Casimir bounds for a Heisenberg magnet on a graph of ten sites and ten bonds

Site i has spin sᵢ and spin vector Sᵢ (ħ = 1). Enclose the lowest eigenvalue E₀ of
  (a) H = S₁·S₂ + 3S₂·S₃ + 3S₂·S₄ + 2S₃·S₅ + 2S₄·S₆ + S₅·S₇ + S₆·S₇ + 2S₇·S₈ + 2S₈·S₉ + 3S₉·S₁₀, with spin 1 on sites 1, 2 and 10; 1/2 on sites 3, 4, 5, 6, 7, 8 and 9
  (b) H = S₁·S₂ + S₂·S₃ + S₂·S₄ + 2S₃·S₅ + 2S₄·S₆ + 3S₅·S₇ + 3S₆·S₇ + 3S₇·S₈ + 3S₈·S₉ + S₉·S₁₀, with spin 1 on sites 1, 3, 4 and 8; 1/2 on sites 2, 5, 6, 7, 9 and 10
  (c) H = S₁·S₂ + 2S₂·S₃ + 2S₂·S₄ + 2S₃·S₅ + 2S₄·S₆ + S₅·S₇ + S₆·S₇ + S₇·S₈ + S₈·S₉ + 2S₉·S₁₀, with all spins 1

Bounds are rounded outwards (lower ones down, upper ones up). Percentages come from the rounded numbers as printed.

(a) Giving each term its own lowest eigenvalue, E₀ ≥ −37/2. Larger blocks can do better, and the addition of angular momenta solves some of them.

If the spins of two groups of sites add up to p ≥ q, the scalar product of their spin vectors is at least −q(p + 1). Allowing stars (a site with some of its neighbours), write H as the sum of the left sides in
  2S₉·S₁₀ ≥ −2·(1/2)·2 = −2
  S₂·(S₁ + S₃ + S₄) ≥ −1·3 = −3
  2S₃·(S₂ + S₅) ≥ −2·(1/2)·(5/2) = −5/2
  2S₄·(S₂ + S₆) ≥ −5/2
  S₇·(S₅ + S₆ + S₈) ≥ −(1/2)·(5/2) = −5/4
  S₈·(S₇ + S₉) ≥ −(1/2)·2 = −1
  S₉·(S₈ + S₁₀) ≥ −5/4
The shared terms add up: 2 + 1 = 3 for S₉·S₁₀; 1 + 2 = 3 for S₂·S₃, S₂·S₄; 1 + 1 = 2 for S₇·S₈, S₈·S₉. So E₀ ≥ −27/2 = −13.5.

For an upper bound, take the state with
  S₁ + S₃ + S₄ (spin 2) and S₂ + S₅ + S₆ (spin 2) coupled to spin 0, with scalar product −6
  S₁₀ and S₉ coupled to spin 1/2 up, with scalar product −1 and ⟨S₉ᶻ⟩ = −1/6, ⟨S₁₀ᶻ⟩ = 2/3
  the singlet S₇·S₈ = −3/4
In a group of sites at its largest spin p, Sᵢ acts as sᵢ/p times the group's spin, and an inner bond gives sᵢsⱼ. The moments follow from a rule: if spins p and q are coupled to total spin S with Sᶻ = S, the first has the mean z component [S(S+1) + p(p+1) − q(q+1)]/(2S + 2). A bond between separate factors of the state gives ⟨Sᵢᶻ⟩⟨Sⱼᶻ⟩. This gives ⟨H⟩ = −3/2 + 3·(−3/4) + 3·(−3/4) + 2·(−3/8) + 2·(−3/8) + 2·(−3/4) + 3·(−1) = −12.

Hence −13.5 ≤ E₀ ≤ −12, a gap of 13% of the trial energy's depth below the spectrum's mean (at 0). Numerically (uncertified) E₀ ≈ −12.7320, so the lower bound has 51% of the slack.

(b) Term by term, E₀ ≥ −73/4.

Allowing stars, write H as the sum of the left sides in
  S₂·(S₁ + S₃ + S₄) ≥ −(1/2)·4 = −2
  2S₅·(S₃ + S₇) ≥ −5/2
  2S₆·(S₄ + S₇) ≥ −5/2
  S₇·(S₅ + S₆ + S₈) ≥ −(1/2)·3 = −3/2
  2S₈·(S₇ + S₉) ≥ −2·1·2 = −4
  S₉·(S₈ + S₁₀) ≥ −5/4
Here 2 + 1 = 3 for S₅·S₇, S₆·S₇, S₈·S₉; 1 + 2 = 3 for S₇·S₈. So E₀ ≥ −55/4 = −13.75.

For an upper bound, take the state with
  S₂ and S₁ coupled to spin 1/2 up, with scalar product −1 and ⟨S₁ᶻ⟩ = 2/3, ⟨S₂ᶻ⟩ = −1/6
  S₃ and S₅ coupled to spin 1/2 up, with scalar product −1 and ⟨S₃ᶻ⟩ = 2/3, ⟨S₅ᶻ⟩ = −1/6
  S₄ and S₆ coupled to spin 1/2 up, with scalar product −1 and ⟨S₄ᶻ⟩ = 2/3, ⟨S₆ᶻ⟩ = −1/6
  S₇ + S₉ (spin 1) and S₈ coupled to spin 0, with scalar product −2
  S₁₀ᶻ = 1/2
This gives ⟨H⟩ = −1 + (−1/6)·(2/3) + (−1/6)·(2/3) + 2·(−1) + 2·(−1) + 3·(−1) + 3·(−1) = −101/9 ≤ −11.2222.

Hence −13.75 ≤ E₀ ≤ −11.2222, a gap of 23% of the trial energy's depth below the spectrum's mean (at 0). Numerically E₀ ≈ −12.6696, so the upper bound has 57% of the slack.

(c) Term by term, E₀ ≥ −30.

Allowing stars, write H as the sum of the left sides in
  S₃·S₅ ≥ −1·2 = −2
  S₄·S₆ ≥ −2
  S₉·S₁₀ ≥ −2
  S₂·(S₁ + S₃ + S₄) ≥ −1·4 = −4
  S₃·(S₂ + S₅) ≥ −1·3 = −3
  S₄·(S₂ + S₆) ≥ −3
  S₇·(S₅ + S₆ + S₈) ≥ −4
  S₉·(S₈ + S₁₀) ≥ −3
Here 1 + 1 = 2 for S₃·S₅, S₄·S₆, S₉·S₁₀, S₂·S₃, S₂·S₄. So E₀ ≥ −23.

For an upper bound, take the state with
  S₂ + S₅ (spin 2) and S₃ coupled to spin 1 up, with scalar product −3 and ⟨S₂ᶻ⟩ = ⟨S₅ᶻ⟩ = 3/4, ⟨S₃ᶻ⟩ = −1/2
  S₄ + S₇ (spin 2) and S₆ coupled to spin 1 down, with scalar product −3 and ⟨S₄ᶻ⟩ = ⟨S₇ᶻ⟩ = −3/4, ⟨S₆ᶻ⟩ = 1/2
  S₈ + S₁₀ (spin 2) and S₉ coupled to spin 1 up, with scalar product −3 and ⟨S₈ᶻ⟩ = ⟨S₁₀ᶻ⟩ = 3/4, ⟨S₉ᶻ⟩ = −1/2
  S₁ᶻ = −1
This gives ⟨H⟩ = (−1)·(3/4) + 2·(−3/2) + 2·(3/4)·(−3/4) + 2·(−3/2) + 2·(−3/2) + (3/4)·(−3/4) − 3/2 + (−3/4)·(3/4) − 3/2 + 2·(−3/2) = −18.

Hence −23 ≤ E₀ ≤ −18, a gap of 28% of the trial energy's depth below the spectrum's mean (at 0).